When do the charges 1 and −2 bind the state (1,2,0)?

An electron in ℝ³ has H = −½Δ − 1/r_A + 2/r_B in atomic units, with A and B fixed R apart. In ξ = (r_A+r_B)/R and η = (r_B−r_A)/R, that state has axial angular momentum m = 0, one node in ξ and 2 nodes in η. We enclose the critical distance R* beyond which its energy E is negative.

Bounds are rounded outwards (lower ones down, upper ones up). Gaps and percentages come from the printed bounds, and the last table's shares are rounded down.

Far apart it is A's n = 4 parabolic state with n₁ = 1 and n₂ = 2, and E ≈ −1/32 + 2/R + 12/R², whose first two terms cancel at R = 64. By scaling, a level once bound stays so as R grows. At zero energy, 2r_Ar_B·H splits into X = −∂(ξ²−1)∂ + Rξ and Y = −∂(1−η²)∂ − 3Rη. The state is bound exactly when X's second eigenvalue α and Y's third β have α + β < 0.
Put κ² = 2R and x = κ(ξ−1). Expand in Laguerre functions, f = e^(−x/2) Σ cₖLₖ(x). X is the diagonal κ(2k+1) + κ²/2 + ¼, plus D†D with D = x d/dx + ½. D†D is a sum of squares, Σ ¼[k·cₖ₋₁ − (k+1)cₖ₊₁]². On series Σ (2l+1)uₗPₗ(η) of Legendre polynomials, Y has the form Σ [(2l+1)(l²+l−3R)uₗ² + 3R(l+1)(uₗ−uₗ₊₁)²]. Dropping squares lowers every eigenvalue, setting coefficients to zero raises it, and the negative pivots of Gaussian elimination count a form's negative eigenvalues. Forms are shown rounded, but their pivots come from the exact ones.

Take κ = 11, so R = 60.5, and drop the squares that reach k ≥ 3 or l ≥ 12. X − 92 leaves a tail ≥ 45.7 and
−20.25c₀² + 1.75c₁² + 23.75c₂² + 0.25c₁² + 0.25(c₀ − 2c₂)²,
with the pivots −20.0 (c₀), 2.00 (c₁), 24.8 (c₂), so α ≥ 92. Y + 92 leaves a tail ≥ 66.5 and this matrix:
l | diagonal | to l+1 | pivot
0 | 92 | −181.5 | 92.0
1 | 282 | −363 | −76.1
2 | 490 | −544.5 | 2222
3 | 728 | −726 | 595
4 | 1008 | −907.5 | 122
5 | 1342 | −1089 | −5434
6 | 1742 | −1271 | 1960
7 | 2220 | −1452 | 1397
8 | 2788 | −1634 | 1278
9 | 3458 | −1815 | 1371
10 | 4242 | −1997 | 1839
11 | 2974 | – | 806
With 2 negative pivots, β ≥ −92, so R* ≥ 60.5.

Take κ = 11.7, so R = 68.445, and zero the coefficients with k ≥ 3 or l ≥ 12. X − 106 leaves the form
−25.61c₀² − 2.205c₁² + 21.20c₂² + 0.25c₁² + 0.25(c₀ − 2c₂)² + 0.25(2c₁)² + 0.25(3c₂)²,
with the pivots −25.4 (c₀), −0.955 (c₁), 24.5 (c₂), so α < 106. Y + 106 leaves this matrix:
l | diagonal | to l+1 | pivot
0 | 106 | −205.3 | 106
1 | 324 | −410.7 | −73.8
2 | 560 | −616.0 | 2846
3 | 826 | −821.3 | 693
4 | 1134 | −1027 | 160
5 | 1496 | −1232 | −5087
6 | 1924 | −1437 | 2222
7 | 2430 | −1643 | 1500
8 | 3026 | −1848 | 1228
9 | 3724 | −2053 | 942
10 | 4536 | −2259 | 59.5
11 | 5474 | – | −80324
With 3 negative pivots, β < −106, so R* < 68.445.

With R tuned, longer cuts close in on R*:
Laguerre terms | Legendre terms | R* ≥ | R* < | gap/R* | time
3 | 4 | 26.0 | none | – | 10 ms
3 | 6 | 33.5 | none | – | 10 ms
3 | 8 | 51 | 126 | 114% | 20 ms
3 | 10 | 58.6 | 71.4 | 19% | 10 ms
3 | 12 | 63.8 | 66.3 | 3.8% | 10 ms
4 | 14 | 65.757 | 65.809 | 0.079% | 20 ms
4 | 16 | 65.7931 | 65.7975 | 0.0067% | 20 ms
6 | 16 | 65.79670 | 65.79729 | 0.00090% | 20 ms
6 | 18 | 65.797148 | 65.797172 | 3.6×10⁻⁵% | 20 ms
The estimate 64 was 2.7% too small.

Past 65.8, separation at E < 0 encloses the energy:
R | E | share of −1/32, at least | large-R series
72 | [−0.00253, −0.00252] | 8.0% | −0.00116
86 | [−0.00708, −0.00707] | 22% | −0.00637
110 | [−0.0124, −0.0123] | 39% | −0.0121
130 | [−0.0154, −0.0153] | 48% | −0.0152
200 | [−0.0210, −0.0209] | 66% | −0.0210
330 | [−0.0251, −0.0250] | 80% | −0.0251